7 + 6 unequal charges on the sphere S² with the logarithmic repulsion −ln r

13 classical particles lie on the unit sphere in ℝ³: 7 of kind A with charge q = 1 and 6 of kind B with charge q = 10. A pair at chord distance r has the energy qq′ times −ln r. Enclose the lowest total energy E₀.

Bounds are rounded outwards (lower ones down, upper ones up). Unless stated otherwise, gaps come from the printed bounds, and shares of the gap are rounded so that they add up.

With t = x·y = 1 − r²/2, two unit charges have f(t) = −½ ln(2 − 2t). The zonal polynomials of S² are P₁ = t, P₂ = (3t² − 1)/2, P₃ = (5t³ − 3t)/2, P₄ = (35t⁴ − 30t² + 3)/8, … By the addition theorem, Σ_ij z_i z_j P_k(t_ij) ≥ 0 for any weights z.

First take z = q. Then any h = Σ c_k P_k ≤ f with c₁, c₂, … ≥ 0 gives E₀ ≥ [4489c₀ − 607h(1)]/2, as Σq = 67 and Σq² = 607. That is the Delsarte–Yudin problem for M = 4489/607 ≈ 7.395 equal particles. If their low multipoles vanished, a particle's partners would have Σ t^j = M⟨t^j⟩ − 1, with the uniform average ⟨t^j⟩, that is −1, 1.4651, −1, 0.4791, … The best h of degree m touches f at the nodes t of their Gauss or Radau rule, with weights w, and proves 303.5 Σ w f. The table uses the unrounded t and w.
m | t (w) | f(t) | lower bound
1 | −0.156 (6.4) | −0.4192 | −813.7
2 | −1 (1.43), 0.086 (4.97) | −0.6931, −0.3015 | −755.0
3 | −0.768 (2.26), 0.178 (4.13) | −0.6314, −0.2483 | −745.10

A single h touches f at the same t for all pairs, whatever their charges. Instead give pairs of the kinds a and b their own h_ab = c_ab + Σ G_k[a, b] P_k ≤ f. If the matrices G_k are positive semidefinite, each multipole term T_k = ½ Σ_ij q_i q_j G_k[a_i, a_j] P_k(t_ij) is nonnegative, and E is a constant plus Σ_pairs qq′(f − h_ab) + Σ T_k. A certificate of degree 4, checked in interval arithmetic, is
h_AA = −0.24274 + 0.6993 P₁ + 0.3344 P₂ + 0.2184 P₃ + 0.1328 P₄
h_AB = −0.24374 + 0.6192 P₁ + 0.2267 P₂ + 0.0803 P₃ + 0.0106 P₄
h_BB = −0.2702 + 0.5483 P₁ + 0.1537 P₂ + 0.0296 P₃ + 0.0009 P₄
The G_k pass an exact positivity test, with determinants 1.8×10⁻⁵, 4.4×10⁻⁶, 1.7×10⁻⁵, 7.2×10⁻⁶. The constant is qq′c_ab for each pair, less ½q² Σ_k G_k[a, a] for each particle:
E₀ ≥ 21 × (−0.24274) + 420 × (−0.24374) + 1500 × (−0.2702) − 3.5 × 1.3849 − 300 × 0.7325 = −737.36549.

Semidefinite programs give the best certificates. The middle columns are the dual optimum's nearest shell with at least 0.05 partners, as t (partners), and are uncertified.
degree | A around A | A around B | B around B | lower bound | seconds
1 | 0.109 (6) | −0.032 (7) | −0.195 (5) | −811.6 | 0.07
2 | 0.48 (6) | 0.28 (5.07) | 0.014 (4) | −751.3 | 0.1
4 | 0.818 (4.44) | 0.447 (3.5) | 0.062 (3.69) | −737.28 | 0.1
5 | 0.842 (3.26) | 0.471 (3.54) | 0.054 (3.71) | −736.85 | 0.2
6 | 0.873 (1.83) | 0.507 (3.54) | 0.053 (3.6) | −735.967 | 0.2
10 | 0.903 (0.78) | 0.544 (3.4) | 0.037 (3.66) | −735.556 | 0.3
18 | 0.904 (0.73) | 0.545 (3.43) | 0.037 (3.65) | −735.554 | 0.6

The best of 800 numerical descents (point group C3v) has its nearest pairs in these ranges (up to four in a row).
pairs | t (partners) | energy of all such pairs
A around A | 0.36 to 0.3 (2.57), −0.32 to −0.36 (2.57), −1 (0.86) | −7.7867
A around B | 0.59 to 0.56 (3.5), −0.56 to −0.61 (3.5) | −104.2583
B around B | 0.06 (1), −0.004 to −0.03 (3), −1 (1) | −623.1978
So −735.554 ≤ E₀ ≤ −735.242. Relative to the correlation energy (the 360.3 saved over random positions), the gap is 2.7% with a single h of degree 3, and with matrices 21% at degree 1, 4.5% at 2, 0.57% at 4, 0.45% at 5, 0.20% at 6, 0.087% at 10 and 0.087% at 18.

From unrounded values, the last gap comes from T₃ (20%), f − h on BB pairs (15%), f − h on AB pairs (13%), T₅ (11%) and other terms, each no larger (41% in all). In the degree-18 certificate, the top eigenvectors of G₁, G₂, …, times the charges, weight a B 8.66, 6.32, 3.45, 0.75, −1.05, −1.88, −1.61, −0.41 times as much as an A, against the charge ratio 10.